Exactly solvable pieces for the SU(3) Heisenberg model on the J₁–J₂ face-centred cubic lattice, J = (1, 3/4)

SU(3) spins, each with three colours, sit on the infinite J₁–J₂ face-centred cubic lattice. Its 3D cell has one site (A), and A(1,0,0) is A shifted by (1,0,0) cells. Each cell's nine bonds form two symmetry classes:
class 1, J₁ = 1: A–A(1,0,0), A–A(0,1,0), A–A(0,0,1), A–A(1,−1,0), A–A(1,0,1), A–A(0,1,1) (first neighbours, making a connected net)
class 2, J₂ = 3/4: A–A(1,1,1), A–A(1,−1,1), A–A(1,−1,−1) (second neighbours, making separate nets)
H = Σ J Pᵢⱼ counts each bond once, and Pᵢⱼ swaps two sites' colours. Bound the ground-state energy per site, e.

Decimal bounds are rounded outwards (lower ones down, upper ones up). Gaps and percentages come from the printed numbers.

Let pₖ be the mean of ⟨P⟩ over class k. The classes have 6 and 3 bonds per site, so e = 6p₁ + (9/4)p₂. An operator inequality on a small piece, averaged over its symmetry copies, constrains p₁ and p₂ in any state. Minimizing e under such constraints gives a lower bound. A piece's sites are numbered as listed. The sum C of all swaps within a set equals Σ (column − row) over the boxes of its Young diagram, which has at most three rows, and subsets' diagrams combine by the Littlewood–Richardson rule. Diagrams are given by row lengths, in the order of the C terms.

Single bonds allow −1 ≤ p₁, p₂ ≤ 1, so e ≥ −33/4, with the optimum p = (−1, −1).

Stars.
(a) On the twelve-arm star {A, A(1,0,0), A(−1,0,0), A(0,1,0), A(0,−1,0), A(0,0,1), A(0,0,−1), A(1,−1,0), A(−1,1,0), A(1,0,1), A(−1,0,−1), A(0,1,1), A(0,−1,−1)}, P₁₂+P₁₃+P₁₄+P₁₅+P₁₆+P₁₇+P₁₈+P₁₉+P₁,₁₀+P₁,₁₁+P₁,₁₂+P₁,₁₃ = C(1…13) − C(2…13) has minimum −2, at [6,6,1] [6,6] (C = 22, 24), [7,5,1] [7,5] (C = 24, 26), [8,4,1] [8,4] (C = 28, 30) and others, and next −1. Its twelve bonds of class 1 give 12p₁ ≥ −2, which the last optimum's −12 violates.
(b) On the 18-arm star {A, A(1,0,0), A(−1,0,0), A(0,1,0), A(0,−1,0), A(0,0,1), A(0,0,−1), A(1,−1,0), A(−1,1,0), A(1,0,1), A(−1,0,−1), A(0,1,1), A(0,−1,−1), A(1,1,1), A(1,−1,1), A(1,−1,−1), A(−1,1,1), A(−1,1,−1), A(−1,−1,−1)}, the sum of the 18 swaps = C(1…19) − C(2…19) has minimum −2, at [9,9,1] [9,9] (C = 61, 63), [10,8,1] [10,8] (C = 63, 65), [11,7,1] [11,7] (C = 67, 69) and others, and next −1. Its twelve class-1 and six class-2 bonds give 12p₁ + 6p₂ ≥ −2, which the last optimum's −18 violates.
By (a) and (b), e = (1/8)(12p₁) + (3/8)(12p₁ + 6p₂) ≥ −1/4 − 3/4 = −1, now at p = (−1/6, 0).

Simplices.
(c) On the tetrahedron {A, A(1,0,0), A(0,−1,−1), A(1,−1,−1)}, P₁₂+P₁₃+P₁₄+P₂₃+P₂₄+P₃₄ = C(1…4) has minimum −2, at [2,1,1], and next 0, at [2,2]. Its bonds 1–2, 1–3, 2–4, 3–4 (class 1) and 1–4, 2–3 (class 2) give 4p₁ + 2p₂ ≥ −2, which the last optimum's −2/3 satisfies.
They gain nothing, as p = (−1/6, 0) still satisfies all 4 inequalities kept for these pieces. The others aren't listed here.

Complete multipartite pieces.
(d) On the square {A, A(2,0,0), A(1,1,1), A(1,−1,−1)} (opposite corners first), P₁₃+P₁₄+P₂₃+P₂₄ = C(1…4) − C(3,4) − C(1,2) has minimum −2, at [2,1,1] [2] [1,1] (C = −2, 1, −1) and [2,2] [2] [2] (C = 0, 1, 1), up to swapping like groups of sites, and next 0, for example at [2,1,1] [1,1] [1,1] (C = −2, −1, −1). Its four bonds of class 2 give 4p₂ ≥ −2, which the last optimum's 0 satisfies.
They gain nothing, as p = (−1/6, 0) still satisfies all 12 inequalities kept for these pieces. The others aren't listed here.

Pieces with weighted inner bonds gain nothing, as p = (−1/6, 0) still satisfies all 135 inequalities kept for these pieces, which aren't listed here.

Trial states give upper bounds.
A group of n sites, antisymmetrized in n colours, has P = −1 inside. Between groups of n and m sites with s colours in common, ⟨P⟩ = s/(nm).
Colour {A, A(−1,0,0)} with 1,2, {A(0,0,1), A(−1,1,1)} with 1,3 and {A(−1,0,2), A(0,0,3)} with 2,3, and repeat by (2,−1,0), (1,0,2) and (1,−2,0). Then p₁ = (3 × (−1) + 28 × 1/4 + 5 × 1/2)/36 = 13/72 and p₂ = (16 × 1/4 + 2 × 1/2)/18 = 5/18, so e ≤ 41/24 < 1.7084.
Colour {A, A(0,1,0), A(0,0,−1)} with 1,2,3, and repeat by (1,0,0), (1,−1,1) and (0,1,2). Then p₁ = (3 × (−1) + 15 × 1/3)/18 = 1/9 and p₂ = 1/3, so e ≤ 17/12 < 1.4167.
Random colours have e = 11/4, and the second state gains 4/3 on that.

Each row keeps the pieces above it, except in the last column. Gaps run from the exact fractions above to the 17/12 of the second state, relative to that gain.
pieces added | inequalities kept for these pieces (the strongest for each left side) | e ≥ | gap | e ≥ from these and single bonds
single bonds | 4 | −8.2500 | 725% | −8.2500
stars | 4 | −1.0000 | 181% | −1.0000
simplices | 4 | −1.0000 | 181% | −2.2500
complete multipartite pieces | 12 | −1.0000 | 181% | −2.1250
pieces with weighted inner bonds | 135 | −1.0000 | 181% | −1.8971
The last column also rests on:
  8p₁ + 2p₂ ≥ −2, from equal weights on the 5-site simplex {A, A(1,0,0), A(0,0,−1), A(1,−1,0), A(0,−1,−1)}
  12p₁ + 4p₂ ≥ −4, from equal weights on the complete bipartite graph of 2 + 8 sites {A, A(1,0,0), A(0,1,0), A(0,0,−1), A(1,−1,0), A(1,0,1), A(0,1,1), A(0,−1,−1), A(1,1,1), A(1,−1,−1)}
  45p₁ + 18p₂ ≥ −15, from weights 9 (1–2), 6 (1–3, 1–4, 1–5, 1–6, 2–3, 2–4, 2–5, 2–6) and 2 (4–5, 4–6, 5–6) on the 6-site piece {A, A(1,0,0), A(0,−1,−1), A(0,1,0), A(0,1,1), A(1,1,1)}
  48p₁ + 9p₂ ≥ −9, from weights 7 (1–2, 1–3, 2–3) and 3 (1–4, 1–5, 1–6, 1–7, 2–4, 2–5, 2–6, 2–7, 3–4, 3–5, 3–6, 3–7) on the 7-site piece {A, A(1,0,0), A(0,1,0), A(0,0,−1), A(1,0,1), A(0,1,1), A(1,1,1)}
  for simplices, e = (3/4)(4p₁ + 2p₂) + (3/8)(8p₁ + 2p₂) ≥ −3/2 − 3/4 = −9/4
  for complete multipartite pieces, e = (1/16)(4p₂) + (1/2)(12p₁ + 4p₂) ≥ −1/8 − 2 = −17/8
  for pieces with weighted inner bonds, e = (2/17)(45p₁ + 18p₂) + (1/68)(48p₁ + 9p₂) ≥ −30/17 − 9/68 = −129/68
Of the inequalities kept in all rows together, 147 aren't printed above, as no bound in the table needs them.

So −1.0000 ≤ e ≤ 1.4167. The second state leaves slack 10/3 in (a) and 16/3 in (b). Multiplied by 1/8 and 3/8, that is 17% and 83% of the gap of 29/12. With e ≤ 17/12, single bonds and the lettered inequalities force −0.167 ≤ p₁ ≤ 0.424; p₂ ≥ −0.500.

Varying J₂ alone also uses:
  6p₂ ≥ −2, from equal weights on the six-arm star {A, A(1,1,1), A(1,−1,1), A(1,−1,−1), A(−1,1,1), A(−1,1,−1), A(−1,−1,−1)}
The bound is then a broken line:
J₂ | optimal p | e ≥
0 to 1 | (−1/6, 0) | −1
1 to 2 | (0, −1/3) | −J₂